Forces and potentials from energy bounds for ¹Σg⁺, ³Σu⁺ and ¹Σu⁺ in Be₂H⁷⁺ (line, R = 1.5 bohr)

Two electrons move in the continuum around fixed nuclei: Be(1), H and Be(2) lie on a line in that order, with spacing R, where R = 1.5. In atomic units Ĥ = h₁ + h₂ + 1/r₁₂, with h = −∇²/2 − 4/r_Be(1) − 1/r_H − 4/r_Be(2). Energies omit the nuclear repulsion, 2·4/1.5 + 16/3 ≈ 10.667. The point group is D∞h, of whose rotations about the z axis only multiples of 45° are used to sort the states. In each of the sectors ¹Σg⁺ (totally symmetric), ³Σu⁺ (transforming like z) and ¹Σu⁺, the levels are E₀ ≤ E₁ ≤ …, with each multiplet counted once. What does an enclosure of E₀ prove about the exact state?

Bounds are rounded outwards (lower ones and ρ down, upper ones up), and the factor 2λ + 2c − s is rounded up. Relative widths come from the printed numbers.

Certified lower bounds on the levels of h include −10.015 (1σg), −10.012 (1σu), −5.315 (2σg) and −3.930 (2σu). Their sums bound the levels of Ĥ, as the repulsion is positive. Bazley's projection, 1/r₁₂ ≥ (Q r₁₂ Q)⁻¹ with Q spanned by the pairs of 24 orbitals, restores part of it:

sector | some low configurations without repulsion | Bazley's E₀ ≥ | Bazley's E₁ ≥
¹Σg⁺ | (1σg)² −20.030, (1σu)² −20.024, 1σg 2σg −15.330 | −19.691 | −17.931
³Σu⁺ | 1σg 1σu −20.027, 1σu 2σg −15.327, 1σg 2σu −13.945 | −19.691 | −14.702
¹Σu⁺ | 1σg 1σu −20.027, 1σu 2σg −15.327, 1σg 2σu −13.945 | −17.931 | −14.673

A normalized ψ of K correlated Gaussians has λ = ⟨Ĥ⟩ and r = (Ĥ − λ)ψ. Even with half its kinetic energy, h is certified to stay above −23. So with T the electrons' kinetic energy and any s > 0, Ĥ + c ≥ (T + s)/2 for c = 46 + s/2. Given ρ ≤ E₁ and μ ≥ ⟨r|(Ĥ + c)⁻¹|r⟩, the weighted Temple inequality bounds λ − E₀ by ε = μ(ρ + c)/(ρ − λ). Where Bazley's bound on E₀ is closer, ε is the distance to that. The part χ of ψ orthogonal to the exact state lies above ρ and has ⟨χ|Ĥ − E₀|χ⟩ ≤ ε, so ‖χ‖² ≤ b = ε/(ρ − λ) and ⟨χ|T|χ⟩ ≤ τ = 2ε + (2λ + 2c − s)b. By hydrogen's inequality ⟨χ|1/r|χ⟩ ≤ ‖χ‖‖∇χ‖, its 1/r₁₂ is at most √(bτ), and its Σ1/r over both electrons twice that. For an operator A ≥ 0, √⟨A⟩ obeys the triangle inequality, so the exact mean lies between the two values (√⟨ψ|A|ψ⟩ ± √⟨χ|A|χ⟩)², once the larger is divided by 1 − b. Each step is rounded outwards, with μ covering the rounding of λ, and each ± has one more unit in its last digit for the rounding of the root before it.

¹Σg⁺ has ρ = −17.931, s = 10 and c = 51. Some smaller bases give:

K | λ | μ | ε | b | τ | √(T in ψ) ± √τ | exact T
8 | −19.673 | 0.0122 | 0.018 | 0.0104 | 0.584 | 3.995 ± 0.766 | [10, 23]
16 | −19.6781 | 0.00122 | 0.0129 | 0.00739 | 0.415 | 3.995 ± 0.646 | [11, 22]
32 | −19.67859 | 7.02×10⁻⁵ | 0.00133 | 0.000762 | 0.0428 | 3.995 ± 0.208 | [14.3, 17.7]

At K = 64 (6.2 s), λ = −19.6786241 and μ = 5.16×10⁻⁶. Rounding up, ε = 0.0000977, b = 0.0000977/1.7476241 = 5.60×10⁻⁵, τ = 2·0.0000977 + 52.65·5.60×10⁻⁵ = 0.00315 and √(bτ) = 0.000420.

A | mean in ψ | its root ± √(bound in χ) | exact mean | relative width
T | 15.96096 | 3.9951 ± 0.0563 | [15.51, 16.42] | 5.7%
1/r₁₂ | 0.33677 | 0.5803 ± 0.0206 | [0.313, 0.362] | 15%
Σ1/r_Be(1) | 4.32854 | 2.0805 ± 0.0291 | [4.20, 4.46] | 6.0%
Σ1/r_H | 1.34799 | 1.1610 ± 0.0291 | [1.28, 1.42] | 10%

³Σu⁺ has ρ = −14.702, s = 10 and c = 51. Some smaller bases give:

K | λ | μ | ε | b | τ | √(T in ψ) ± √τ | exact T
8 | −19.6732 | 0.0122 | 0.0178 | 0.00359 | 0.225 | 3.995 ± 0.476 | [12.3, 20.1]
16 | −19.67812 | 0.00122 | 0.00890 | 0.00179 | 0.113 | 3.995 ± 0.338 | [13.3, 18.9]
32 | −19.678592 | 6.76×10⁻⁵ | 0.000494 | 9.93×10⁻⁵ | 0.00622 | 3.9951 ± 0.0790 | [15.3, 16.6]

At K = 64 (6.5 s), λ = −19.6786167 and μ = 3.96×10⁻⁶. Rounding up, ε = 0.0000289, b = 0.0000289/4.9766167 = 5.81×10⁻⁶, τ = 2·0.0000289 + 52.65·5.81×10⁻⁶ = 0.000364 and √(bτ) = 4.60×10⁻⁵.

A | mean in ψ | its root ± √(bound in χ) | exact mean | relative width
T | 15.96111 | 3.9951 ± 0.0192 | [15.80, 16.12] | 2.0%
1/r₁₂ | 0.336761 | 0.58031 ± 0.00680 | [0.328, 0.345] | 5.0%
Σ1/r_Be(1) | 4.328564 | 2.08052 ± 0.00961 | [4.288, 4.369] | 1.9%
Σ1/r_H | 1.347983 | 1.16103 ± 0.00961 | [1.325, 1.371] | 3.4%

¹Σu⁺ has ρ = −14.673, s = 10 and c = 51. Some smaller bases give:

K | λ | μ | ε | b | τ | √(T in ψ) ± √τ | exact T
16 | −17.6786 | 0.00434 | 0.0525 | 0.0175 | 1.10 | 3.68 ± 1.06 | [6, 23]
32 | −17.68035 | 0.000392 | 0.00474 | 0.00158 | 0.0990 | 3.684 ± 0.316 | [11.3, 16.1]
64 | −17.680507 | 3.27×10⁻⁵ | 0.000395 | 0.000132 | 0.00827 | 3.6840 ± 0.0911 | [12.9, 14.3]

At K = 128 (18 s), λ = −17.6805185 and μ = 2.47×10⁻⁶. Rounding up, ε = 0.0000299, b = 0.0000299/3.0075185 = 9.95×10⁻⁶, τ = 2·0.0000299 + 56.64·9.95×10⁻⁶ = 0.000624 and √(bτ) = 7.88×10⁻⁵.

A | mean in ψ | its root ± √(bound in χ) | exact mean | relative width
T | 13.57152 | 3.6840 ± 0.0251 | [13.38, 13.76] | 2.8%
1/r₁₂ | 2.177527 | 1.47564 ± 0.00889 | [2.151, 2.204] | 2.4%
Σ1/r_Be(1) | 4.00842 | 2.0021 ± 0.0127 | [3.95, 4.06] | 2.7%
Σ1/r_H | 1.36222 | 1.1671 ± 0.0127 | [1.332, 1.392] | 4.4%

The total energy E is E₀ ∈ [λ − ε, λ] plus the centres' own [10.6666, 10.6667]. The virial theorem gives the force on a uniform stretch, −R dE/dR = E + ⟨T⟩:

state | E | E + ⟨T⟩ | dE/dR | the frame tends to
¹Σg⁺ | [−9.0122, −9.0119] | [6.4978, 7.4081] | [−4.94, −4.33] | expand
³Σu⁺ | [−9.0121, −9.0119] | [6.7879, 7.1081] | [−4.74, −4.52] | expand
¹Σu⁺ | [−7.0140, −7.0138] | [6.3660, 6.7462] | [−4.50, −4.24] | expand

The exact means are ordered (with overlapping ones in braces) as follows.
T: ¹Σu⁺ < {¹Σg⁺, ³Σu⁺}
1/r₁₂: {¹Σg⁺, ³Σu⁺} < ¹Σu⁺
Σ1/r_Be(1): ¹Σu⁺ < {¹Σg⁺, ³Σu⁺}
Σ1/r_H: {¹Σg⁺, ³Σu⁺, ¹Σu⁺}